Rabi model with a Stark term: bounds on ⟨σz⟩

A doublet (σz = ±1, σ₊ = σ₋† = |↑⟩⟨↓|) couples to an untruncated oscillator a. In units of a's quantum,
H = a†a + 0.1σz + 0.1σz a†a + (a + a†)(σ₊ + σ₋).
Enclose ⟨σz⟩ in the lowest of the states that H connects to |0,↓⟩ (no quanta).

Bounds are rounded outwards (lower ones down, upper ones up), and pivots are rounded down. Widths come from the printed numbers.

aσ₊ annihilates |0,↓⟩, and a†σ₊ and a†σ₋ alternately generate |0,↓⟩, |1,↑⟩, |2,↓⟩, |3,↑⟩, |4,↓⟩, …. In this chain d(n) = ⟨n|H|n⟩ and β(n) = ⟨n−1|H|n⟩², counting sites from 0.
|2j,↓⟩: d(2j) = 2j − 0.1 − 0.1(2j) = 1.8j − 0.1, β(2j) = 2j.
|2j+1,↑⟩: d(2j+1) = (2j+1) + 0.1 + 0.1(2j+1) = 2.2j + 1.2, β(2j+1) = 2j+1.
Thus d = −0.1, 1.2, 1.7, 3.4, 3.5, 5.6, 5.3, 7.8, … and β = 0, 1, 2, 3, 4, 5, 6, 7, ….

The lowest state is a trial state for H + εσz, whose lowest level therefore obeys E(ε) ≤ E(0) + ε⟨σz⟩. So E(0) is needed from above, and E(±ε) from below. The state ψ = (200, −182, 143, −75, 42, −17, 7, −2) has Σψ² = 101304 and Σdψ² = −4000 + 39748.8 + 34763.3 + 19125 + 6174 + 1618.4 + 259.7 + 31.2 = 97720.4, and the links subtract 2(36400√1 + 26026√2 + 10725√3 + 3150√4 + 714√5 + 119√6 + 14√7) ≥ 200015, so ⟨H⟩ ≤ (97720.4 − 200015)/101304 ≤ −1.0097. Its own value of σz, (−40000 + 33124 − 20449 + 5625 − 1764 + 289 − 49 + 4)/101304 ≈ −0.229, is no bound.

For ε = 0.05, d(2j) = 1.8j − 0.15 and d(2j+1) = 2.2j + 1.25. For any weight q > 0, a link can lower the energy by at most qψ(n)² + (β/q)ψ(n−1)², by a completed square. So H ≥ diag R, with R(n) = d(n) − q(n) − β(n+1)/q(n+1) and q(0) = 0. The weights q(2j) = 0.8(2j) and q(2j+1) = 0.8(2j+1) give
R(2j) = 1.8j − 0.15 − 0.8(2j) − 1.25 = 0.2j − 1.4,
R(2j+1) = 2.2j + 1.25 − 0.8(2j+1) − 1.25 = 0.6j − 0.8.
Beyond site 7, R(n) ≥ R(8) = −0.6 ≥ x = −1.0222, so there the pivots of H − x, eliminated inwards by p(n) = d(n) − x − β(n+1)/p(n+1), are at least q(n). From q(8) = 6.4, rounding down:
p(7): 8.8722 − 8/6.4 → 7.6222
p(6): 6.2722 − 7/7.6222 → 5.3538
p(5): 6.6722 − 6/5.3538 → 5.5515
p(4): 4.4722 − 5/5.5515 → 3.5715
p(3): 4.4722 − 4/3.5715 → 3.3522
p(2): 2.6722 − 3/3.3522 → 1.7772
p(1): 2.2722 − 2/1.7772 → 1.1468
p(0): 0.8722 − 1/1.1468 → 0.0002
All are positive, so E(0.05) ≥ −1.0222.

For ε = −0.05, d(2j) = 1.8j − 0.05 and d(2j+1) = 2.2j + 1.15. The same q gives R(2j) = 0.2j − 1.3 and R(2j+1) = 0.6j − 0.9. Beyond site 7, R(n) ≥ R(8) = −0.5 ≥ x = −0.9993, and from q(8) = 6.4:
p(7): 8.7493 − 8/6.4 → 7.4993
p(6): 6.3493 − 7/7.4993 → 5.4158
p(5): 6.5493 − 6/5.4158 → 5.4414
p(4): 4.5493 − 5/5.4414 → 3.6304
p(3): 4.3493 − 4/3.6304 → 3.2474
p(2): 2.7493 − 3/3.2474 → 1.8254
p(1): 2.1493 − 2/1.8254 → 1.0536
p(0): 0.9493 − 1/1.0536 → 0.0001
So E(−0.05) ≥ −0.9993.

Hence ⟨σz⟩ ≥ (−1.0222 + 1.0097)/0.05 = −0.25 and ⟨σz⟩ ≤ (−1.0097 + 0.9993)/0.05 = −0.208. With more digits in the energies:
last site kept | ε | lower | upper | width/range of σz
3 | ±0.1 | −0.85 | 0.35 | 0.60
3 | ±0.01 | −5.5 | 5.1 | 5.3
3 | ±0.001 | −53 | 53 | 53
7 | ±0.1 | −0.261 | −0.197 | 0.032
7 | ±0.01 | −0.240 | −0.218 | 0.011
7 | ±0.001 | −0.31 | −0.15 | 0.080
13 | ±0.1 | −0.260 | −0.198 | 0.031
13 | ±0.01 | −0.2321 | −0.2259 | 0.0031
13 | ±0.001 | −0.22928 | −0.22866 | 3.1e-4

The curvature −E″(0) ≈ 0.61 adds about 0.61|ε| to the width at small ε, while errors in the energies are divided by |ε|. From the row with last site 13 and ε = ±0.001, −0.22928 ≤ ⟨σz⟩ ≤ −0.22866.